Quantum bond vibrations in a C₃₀H₁₈ skeleton with seven six-membered rings

In a Su–Schrieffer–Heeger model without Coulomb terms, 30 π electrons in all, each of spin ½, move on 30 carbon atoms, bonded along 1–2–3–4–5–6–7–8–9–10–1, 3–8, 6–14–15–16–17–18–13–14, 7–11–12–13, 11–26–25–24–23–12, 15–22–21–20–19–16, 23–30–29–28–27–24. The one-electron matrix h has −t on each of the 36 bonds, and each t is the coordinate of its own untruncated oscillator, with the potential (t − 1)²/κ and the quantum ω. In units of an unstrained bond's hopping, κ = 0.6 and ω = 0.05. Enclose the ground energy E, counted from the free oscillators' zero-point energy.

Bounds are rounded outwards (lower ones down, upper ones up), and both terms of a bond's energy are rounded so as to lower it. The tables' gaps come from the printed numbers.

At t = 1, det(x + h) = (x − 1)³(x + 1)³(x⁸ − 10x⁶ + 31x⁴ − 33x² + 7)²(x⁸ − 13x⁶ + 52x⁴ − 72x² + 25). The occupied Hückel levels are −2.627, −2.287, −2.287, −1.915, −1.654, −1.654, −1.385, −1.325, −1.325, −1.000, −1.000, −1.000, −0.718, −0.528, −0.528, which before rounding give −42.464. A Lewis structure that doubles 1–10, 2–3, 4–5, 6–14, 7–11, 8–9, 12–13, 15–22, 16–19, 17–18, 20–21, 23–30, 24–27, 25–26, 28–29, at t = 1.6, gives E ≤ −15·2.6 = −39.

At any geometry the electrons' energy is at least −tr|X|, with X = h − μ, and tr|X| ≤ tr(A + XA⁻¹X)/2 for every matrix A > 0. That is quadratic in the t's, so H lies above a set of softened harmonic oscillators. For μ = 0 and a diagonal A, each atom adds −A/2. A bond gains −ct², with c the mean of 1/A on its two atoms, and its ground energy is −c/(1 − κc) + (ω/2)(√(1 − κc) − 1).
A = 2.2, as in McClelland's bound, gives E ≥ −30·1.1 − 36(0.625 + 0.0037) = −55.6332. Better, take A = 2 on the 18 atoms with two bonds and 2.4 on the twelve atoms with three bonds:
twelve bonds of type 2–2: c = 1/2, 1 − κc = 7/10, energy −0.7143 − 0.0041
twelve bonds of type 2–3: c = 11/24, 1 − κc = 29/40, energy −0.6322 − 0.0038
twelve bonds of type 3–3: c = 5/12, 1 − κc = 3/4, energy −0.5556 − 0.0034
So E ≥ −(18·2 + 12·2.4)/2 − 12·0.7184 − 12·0.636 − 12·0.559 = −55.3608.

From above, relaxing the bonds to t = 1 + κp, with p the bond order, moves the levels to −3.49, −3.08, −3.08, −2.61, −2.27, −2.27, −1.91, −1.79, −1.79, −1.36, −1.36, −1.35, −1.05, −0.77, −0.77, at an elastic cost of 7.723. From the unrounded levels, that determinant gives E ≤ −50.163, and mixing in states with one phonon and one electron–hole pair gives E ≤ −50.214 (50 ms). The unrounded levels' HOMO–LUMO gap goes from 1.056 to 1.542. The tables give upper minus lower bound relative to the upper bound's gain over Hückel, here 7.750. The choice A = |X|, with μ at the Fermi level, makes the inequality exact at one geometry. At the relaxed one its diagonal is 1.85, 1.80, 2.14, 1.79, 1.81, 2.09, 2.04, 2.11, 1.80, 1.85, 2.09, 2.04, 2.09, 2.04, 2.11, 2.14, 1.79, 1.81, 1.80, 1.85, 1.85, 1.80, 2.11, 2.14, 1.79, 1.81, 1.80, 1.85, 1.85, 1.80. The first two rows are worked above, and each later bound is a separate certificate with a full matrix A.
A | E ≥ | gap
a number | −55.6332 | 70%
by number of bonds | −55.3608 | 66%
|X| with every t ≈ 1.35 | −50.453 | 3.1%
|X| at the relaxed geometry | −50.357 | 1.8%
optimized (10 ms) | −50.356 | 1.8%

At the relaxed geometry the comparison potential touches the true one and is convex, so for classical nuclei that geometry is the global minimum (to 10⁻⁶ in energy). The optimized A leaves frequencies of 0.72 to 0.87 times ω. Against the determinant it loses 0.193, 0.42% of that in the potential's minimum and 99.58% in zero-point energy, while the phonon admixture gains 0.051. Uncertified:
bonds | Hückel p | relaxed t | mean t in the lower bound
1–2, 19–20, 27–28 | 0.71 | 1.44 | 1.44
1–10, 20–21, 28–29 | 0.62 | 1.36 | 1.36
2–3, 16–19, 24–27 | 0.57 | 1.34 | 1.34
3–4, 16–17, 24–25 | 0.52 | 1.30 | 1.30
3–8, 15–16, 23–24 | 0.53 | 1.33 | 1.33
4–5, 17–18, 25–26 | 0.75 | 1.47 | 1.47
5–6, 11–26, 13–18 | 0.54 | 1.31 | 1.31
6–7, 11–12, 13–14 | 0.58 | 1.37 | 1.36
6–14, 7–11, 12–13 | 0.48 | 1.28 | 1.28
7–8, 12–23, 14–15 | 0.49 | 1.29 | 1.29
8–9, 15–22, 23–30 | 0.58 | 1.34 | 1.34
9–10, 21–22, 29–30 | 0.71 | 1.44 | 1.43

one change | range of relaxed t | E ≥, relaxed A | E ≥, optimized A | E ≤ | gap
ω = 0.03 | as above | −50.280 | −50.279 | −50.194 | 1.1%
ω = 0.3 | as above | −51.321 | −51.293 | −50.431 | 11%
ω = 0.5 | as above | −52.092 | −52.018 | −50.571 | 18%
ω = 1 | as above | −54.020 | −53.755 | −50.848 | 35%
κ = 0.1 | 1.05 to 1.08 | −43.782 | −43.782 | −43.754 | 2.2%
κ = 0.2 | 1.09 to 1.15 | −45.099 | −45.099 | −45.046 | 2.1%
κ = 0.3 | 1.14 to 1.23 | −46.414 | −46.414 | −46.337 | 2.0%
κ = 1.2 | 1.54 to 1.97 | −58.242 | −58.240 | −57.992 | 1.6%
κ = 1.5 | 1.66 to 2.23 | −62.193 | −62.191 | −61.897 | 1.5%